Ising model on the rhombohedral lattice of chains, with J₁, J₂, J₃, J₅, J₆ and h

The infinite rhombohedral lattice of chains consists of the integer points (x, y, z) with x − y ≡ z mod 3, with metric R² = 10x² + 10xy + 10y² + z². Each site has a spin σ = ±1, and H = Σ J σᵢσⱼ − Σ h σᵢ, counting each pair once, with couplings labelled by symmetry class.

class | R² | example | pairs per site
1 | 9 | (0,0,0) to (0,0,3) | 1
2 | 11 | (0,0,0) to (1,0,1) | 3
3 | 14 | (0,0,0) to (0,1,2) | 3
5 | 30 | (0,0,0) to (1,1,0) | 3
6 | 35 | (0,0,0) to (0,1,5) | 3

Bound the ground-state energy per site, E₀, for (J₁, J₂, J₃, J₅, J₆, h) = (3, 2, −3, 3, 3, 38), (3, 2, 2, 1, 1, 2), (6, 5, 2, −2, −1, 29) and (20, 19, 10, 9, −4, 125).

With spatial averages M = ⟨σ⟩ and C = ⟨σᵢσⱼ⟩, the energy per site is E = J₁C₁ + 3J₂C₂ + 3J₃C₃ + 3J₅C₅ + 3J₆C₆ − hM. An inequality that holds in every state of a small cluster can be averaged over all the cluster's symmetry images. That makes it a linear constraint on these moments in any configuration, periodic or not. Below, a, b, c, … are the values on a cluster's sites, in order, and brackets give the classes of their pairs. Each step adds a constraint that the last optimum violates, and minimizes E again. The steps were picked from a wider search, with the final certificate known.

For (3, 2, −3, 3, 3, 38), E = −38M + 3C₁ + 6C₂ − 9C₃ + 9C₅ + 9C₆. Term by term, E ≥ −74 at the moments (M, C₁, C₂, C₃, C₅, C₆) = (1, −1, −1, 1, −1, −1).
On the pair a (0,0,0), b (0,1,5) [in class 6], L₁ = ⟨(1−a)(1−b)⟩ = 1 − 2M + C₆ ≥ 0. It was −2 at the last optimum; now linear programming gives E ≥ −56 at (1, −1, −1, 1, −1, 1).
On (0,0,0), (1,1,0) [in class 5], L₂ = ⟨(1−a)(1−b)⟩ = 1 − 2M + C₅ ≥ 0. It was −2; now E ≥ −38 at (1, −1, −1, 1, 1, 1).
On (0,0,0), (1,0,1) [in class 2], L₃ = ⟨(1−a)(1−b)⟩ = 1 − 2M + C₂ ≥ 0. It was −2; now E ≥ −36 at (0, −1, −1, 1, −1, −1).
On the triangle a (0,0,0), b (1,1,0), c (0,1,2) [ac, bc in class 3; ab in 5], ⟨(a+b−c)²⟩ = 3 − 4C₃ + 2C₅ ≥ 1, as the sum is odd, so L₄ = 1 − 2C₃ + C₅ ≥ 0. It was −2; now E ≥ −27 at (0, −1, −1, 0, −1, −1).
On (2,−1,0), (0,0,0), (1,1,0) [all pairs in class 5], (a+b+c)² ≥ 1 gives L₅ = 1 + 3C₅ ≥ 0. It was −2; now E ≥ −80/3 at (1/3, −1, −1/3, 1/3, −1/3, −1/3).
On (0,0,0), (0,0,3) [in class 1], L₆ = ⟨(1−a)(1−b)⟩ = 1 − 2M + C₁ ≥ 0. It was −2/3; now E ≥ −74/3 at (1/3, −1/3, −1/3, 1/3, −1/3, −1/3).
On the rhombus a (0,1,−1), b (0,0,0), c (1,1,0), d (1,0,1) [ab, ac, bd, cd in 2; ad in 3; bc in 5], ⟨(a+b+c+d−1)²⟩ = 5 − 8M + 8C₂ + 2C₃ + 2C₅ ≥ 1, so L₇ = 2 − 4M + 4C₂ + C₃ + C₅ ≥ 0. It was −2/3; now E ≥ −24 at (3/7, −1/7, −1/7, 3/7, −1/7, −1/7).
On the tetrahedron a (0,0,0), b (1,1,0), c (−1,2,0), d (0,1,2) [ad, bd, cd in 3; ab, ac, bc in 5], ⟨(a+b+c−d−1)²⟩ = 5 − 4M − 6C₃ + 6C₅ ≥ 1, so L₈ = 2 − 2M − 3C₃ + 3C₅ ≥ 0. It was −4/7; now E ≥ −68/3 at (1/3, −1/3, −1/3, 5/9, 1/9, −1/3).
The certificate is E + 68/3 = 9L₁ + (10/3)L₃ + (4/3)L₄ + 3L₆ + (2/3)L₇ + (7/3)L₈, in which no term is negative. From above, a search of periodic cells suggests σ = −1 only where 2x − y + z ≡ 0, 1 mod 6 (6-site cell). Per cell 4 of 6, 12 of 18, 4 of 18, 8 of 18 and 12 of 18 pairs are antiparallel, which matches the optimum, so E₀ = −68/3.
Relative to the ordering energy (a uniformly random configuration’s energy minus this one’s), 68/3, the gap went 226%, 147%, 68%, 59%, 19%, 18%, 8.8%, 5.9%, 0, and dropping one constraint reopens it to 68% (L₁), 15% (L₃), 3.4% (L₄), 15% (L₆), 5.9% (L₇) or 5.9% (L₈). For general couplings the multipliers are 3J₆ on L₁, (2h − 4J₁ − 3J₂ − 4J₃ − 8J₅ − 12J₆)/3 on L₃, (2J₁ + 6J₂ − 7J₃ − 5J₅ + 6J₆ − h)/3 on L₄, J₁ on L₆, (2J₁ + 6J₂ + 2J₃ + 4J₅ + 6J₆ − h)/6 on L₇ and (4J₃ + 8J₅ + h − 2J₁ − 6J₂ − 6J₆)/6 on L₈. Varying h alone, the proof holds for 33 ≤ h ≤ 42. Above 42 the structure is beaten by σ = +1 everywhere, with moments (1, 1, 1, 1, 1, 1).

For (3, 2, 2, 1, 1, 2), E = −2M + 3C₁ + 6C₂ + 6C₃ + 3C₅ + 3C₆. With L₁ to L₈, E ≥ −52/3 at (−5/6, −1, −1, −1, −1/3, −1).
On (0,0,0), (1,0,1), (0,0,3) [ac in 1; ab in 2; bc in 3], (a+b+c)² ≥ 1 gives L₉ = 1 + C₁ + C₂ + C₃ ≥ 0. It was −2; now E ≥ −34/3 at (−5/6, 1, −1, −1, −1/3, −1).
On (0,0,0), (1,1,0), (0,1,5) [ab in 5; ac, bc in 6], (a+b+c)² ≥ 1 gives L₁₀ = 1 + C₅ + 2C₆ ≥ 0. It was −4/3; now E ≥ −28/3 at (−5/6, 1, −1, −1, −1/3, −1/3).
On a (0,0,0), b (1,1,0), c (−1,2,0), d (0,1,2), e (0,1,5) [de in 1; ad, bd, cd in 3; ab, ac, bc in 5; ae, be, ce in 6], ⟨(a+b+c+d+e)²⟩ = 5 + 2C₁ + 6C₃ + 6C₅ + 6C₆ ≥ 1, so L₁₁ = 2 + C₁ + 3C₃ + 3C₅ + 3C₆ ≥ 0. It was −2; now E ≥ −8 at (−1/2, 1, −1, −1, 1, −1).
On a (0,1,−1), b (0,0,0), c (1,1,0), d (1,0,1), e (0,1,2) [ae in 1; ab, ac, bd, cd, de in 2; ad, be, ce in 3; bc in 5], ⟨(a+b+c+d+e)²⟩ = 5 + 2C₁ + 10C₂ + 6C₃ + 2C₅ ≥ 1, so L₁₂ = 2 + C₁ + 5C₂ + 3C₃ + C₅ ≥ 0. It was −4; now E ≥ −61/11 at (2/11, −7/11, −3/11, −1/11, 3/11, −7/11).
On the parallelogram a (1,0,−2), b (0,0,0), c (1,0,1), d (0,0,3) [ac, bd in 1; bc in 2; ab, cd in 3; ad in 6], ⟨(a+b+c+d−1)²⟩ = 5 − 8M + 4C₁ + 2C₂ + 4C₃ + 2C₆ ≥ 1, so L₁₃ = 2 − 4M + 2C₁ + C₂ + 2C₃ + C₆ ≥ 0. It was −12/11; now E ≥ −5 at (0, −1, −1/3, 1/3, −1/3, −1/3).
The certificate is E + 5 = (1/2)L₉ + (1/2)L₁₀ + (1/2)L₁₁ + L₁₂ + (1/2)L₁₃. Take σ = −1 only where y + 2z ≡ 0, 1 mod 4 (4-site cell). Per cell 4 of 4, 8 of 12, 4 of 12, 8 of 12 and 8 of 12 pairs are antiparallel, which matches the optimum, so E₀ = −5.
Relative to the ordering energy, 5, the gap went 247%, 127%, 87%, 60%, 11%, 0, and dropping one constraint reopens it to 5.3% (L₉), 8.9% (L₁₀), 33% (L₁₁), 60% (L₁₂) or 11% (L₁₃). The simpler choice of σ = −1 only where z ≡ 0 mod 2 (2-site cell) has moments (0, −1, −1, 1, 1, −1), so the certificate's nonzero term is L₁₁ = 4, and it lies (1/2)·4 = 2 above the lower bound.

For (6, 5, 2, −2, −1, 29), E = −29M + 6C₁ + 15C₂ + 6C₃ − 6C₅ − 3C₆. With L₁ to L₁₃, E ≥ −83/3 at (1/3, −1/3, −1/3, −1/3, 1, 1).
On the tetrahedron a (0,0,0), b (1,0,1), c (0,1,2), d (0,0,3) [ad in 1; ab, bc, cd in 2; ac, bd in 3], ⟨(a+b+c+d−1)²⟩ = 5 − 8M + 2C₁ + 6C₂ + 4C₃ ≥ 1, so L₁₄ = 2 − 4M + C₁ + 3C₂ + 2C₃ ≥ 0. It was −4/3; now E ≥ −24 at (0, −1, −1, 1, 1, 1).
On (1,0,−2), (0,0,0), (0,0,3) [bc in 1; ab in 3; ac in 6], (b+c−a)² ≥ 1 gives L₁₅ = 1 + C₁ − C₃ − C₆ ≥ 0. It was −2; now E ≥ −47/2 at (1/2, 0, 0, 0, 1, 1).
On a (1,0,−2), b (0,1,−1), c (0,0,0), d (1,0,1), e (0,1,2), f (0,0,3) [ad, be, cf in 1; ab, bc, cd, de, ef in 2; ac, bd, ce, df in 3; ae, bf in a further class 4, with R² = 26; af in 6], ⟨(2a+2b+c+d+e−f−3)²⟩ = 21 − 36M + 6C₁ + 14C₂ + 8C₃ − 4C₆ ≥ 1, so L₁₆ = 10 − 18M + 3C₁ + 7C₂ + 4C₃ − 2C₆ ≥ 0. It was −1; now E ≥ −159/7 at (3/7, −1/7, −1/7, 1/7, 1, 5/7).
On a (1,0,−2), b (0,1,−1), c (0,0,0), d (1,0,1), e (0,1,2), f (0,0,3), add these lines, whose means follow the arrows:
  −(a + f) − 2(b + c + d + e) → −10M
  ad + be + cf → 3C₁
  ab + bc + cd + de + ef → 5C₂
  bd + ce → 2C₃
  −af → −C₆
Over 2⁶ states the least sum is −5, so L₁₇ = 5 − 10M + 3C₁ + 5C₂ + 2C₃ − C₆ ≥ 0. It was −6/7; now E ≥ −153/7 at (3/7, 3/7, −1/7, −1/7, 1, 1).
On the sites of L₁₅, (a+b−c)² ≥ 1 gives L₁₈ = 1 − C₁ + C₃ − C₆ ≥ 0. It was −4/7; now E ≥ −107/5 at (1/5, 1/5, −3/5, 1/5, 1, 1).
The certificate is E + 107/5 = 3L₃ + (1/2)L₁₄ + (21/10)L₁₇ + (4/5)L₁₈ + 6(1 − C₅) + (1/10)(1 − C₆). Take σ = −1 only where z ≡ 0, 2 mod 5 (5-site cell). Per cell 2 of 5, 12 of 15, 6 of 15, 0 of 15 and 0 of 15 pairs are antiparallel, which matches the optimum, so E₀ = −107/5.
Relative to the ordering energy, 107/5, the gap went 29%, 12%, 9.8%, 6.1%, 2.1%, 0, and dropping one constraint reopens it to 5.6% (L₃), 1.7% (L₁₄), 6.1% (L₁₇) or 2.1% (L₁₈). For general couplings the multipliers are 3J₂ − J₁ − 3J₃ on L₃, (6J₂ − h)/2 on L₁₄, (2J₁ − 18J₂ + 6J₃ + 3h)/10 on L₁₇, (9J₃ + 2h − 2J₁ − 12J₂)/5 on L₁₈, −3J₅ on (1 − C₅) and (2J₁ + 42J₂ − 24J₃ − 30J₆ − 7h)/10 on (1 − C₆). Varying h alone, the proof holds for 27 ≤ h ≤ 204/7.

For (20, 19, 10, 9, −4, 125), E = −125M + 20C₁ + 57C₂ + 30C₃ + 27C₅ − 12C₆. With L₁ to L₁₈, E ≥ −4471/63 at (1/3, −5/63, −1/63, −17/63, −1/3, 17/21).
On the tetrahedron a (2,−1,0), b (0,0,0), c (1,1,0), d (1,0,1) [ad, bd, cd in 2; ab, ac, bc in 5], ⟨(a+b+c+d−1)²⟩ = 5 − 8M + 6C₂ + 6C₅ ≥ 1, so L₁₉ = 2 − 4M + 3C₂ + 3C₅ ≥ 0. It was −8/21; now E ≥ −4415/63 at (1/3, −13/63, 1/9, −25/63, −1/3, 17/21).
On the sites of L₁₂, ⟨(a+b+c+d+e−2)²⟩ = 9 − 20M + 2C₁ + 10C₂ + 6C₃ + 2C₅ ≥ 1, so L₂₀ = 4 − 10M + C₁ + 5C₂ + 3C₃ + C₅ ≥ 0. It was −32/63; now E ≥ −1019/15 at (1/3, −1/3, 1/5, −1/3, −1/3, 1).
On the tetrahedron a (0,0,0), b (1,1,0), c (−1,2,0), d (0,1,5) [ab, ac, bc in 5; ad, bd, cd in 6], ⟨(a+b+c−d−1)²⟩ = 5 − 4M + 6C₅ − 6C₆ ≥ 1, so L₂₁ = 2 − 2M + 3C₅ − 3C₆ ≥ 0. It was −8/3; now E ≥ −2191/37 at (9/37, −19/37, −13/111, −3/37, −25/111, 31/111).
On a (1,0,−2), b (0,1,−1), c (0,0,0), d (1,1,0), e (1,0,1), f (0,1,2), g (0,0,3), k (1,1,3), add:
  −(g + k) − 2a − 3(c + d) − 4f − 5(b + e) → −24M
  2(ae + bf) → 4C₁
  2(ab + bc + bd + ce + de + ef) + fg + fk → 14C₂
  3be + ac + ad + cf + df → 7C₃
  cd + gk → 2C₅
  −(ag + ak) → −2C₆
Over 2⁸ states the least sum is −11, so L₂₂ = 11 − 24M + 4C₁ + 14C₂ + 7C₃ + 2C₅ − 2C₆ ≥ 0. It was −4/37; now E ≥ −3485/59 at (15/59, −29/59, −17/177, −5/59, −41/177, 47/177).
On a (1,0,−2), b (2,−1,0), c (0,0,0), d (1,1,0), e (1,0,1) [ae in 1; be, ce, de in 2; ab, ac, ad in 3; bc, bd, cd in 5], ⟨(a+b+c+d+e−2)²⟩ = 9 − 20M + 2C₁ + 6C₂ + 6C₃ + 6C₅ ≥ 1, so L₂₃ = 4 − 10M + C₁ + 3C₂ + 3C₃ + 3C₅ ≥ 0. It was −16/59; now E ≥ −175/3 at (1/3, −1/3, −1/9, 1/9, −1/9, 1/3).
The certificate is E + 175/3 = (65/18)L₁₇ + 2L₁₉ + (16/9)L₂₀ + (13/6)L₂₁ + (17/18)L₂₂ + (65/18)L₂₃. Take σ = −1 only where 2x − 5y + 4z ≡ 0, 3 mod 18 (6-site cell). Per cell 4 of 6, 10 of 18, 8 of 18, 10 of 18 and 6 of 18 pairs are antiparallel, which matches the optimum, so E₀ = −175/3.
Relative to the ordering energy, 175/3, the gap went 22%, 20%, 16%, 1.5%, 1.3%, 0, and dropping one constraint reopens it to 1.5% (L₁₉), 0.24% (L₂₀), 5.2% (L₂₁), 0.39% (L₂₂) or 1.3% (L₂₃). Dropping just L₁₇ costs nothing. As M = 1/3 − (5/18)L₁₇ − (17/18)L₂₀ − (1/6)L₂₁ + (7/18)L₂₂ + (2/9)L₂₃, any configuration within ε of E₀ has 1/3 − (17/32)ε ≤ M ≤ 1/3 + (7/17)ε.

The searches whose results were kept took 1 s.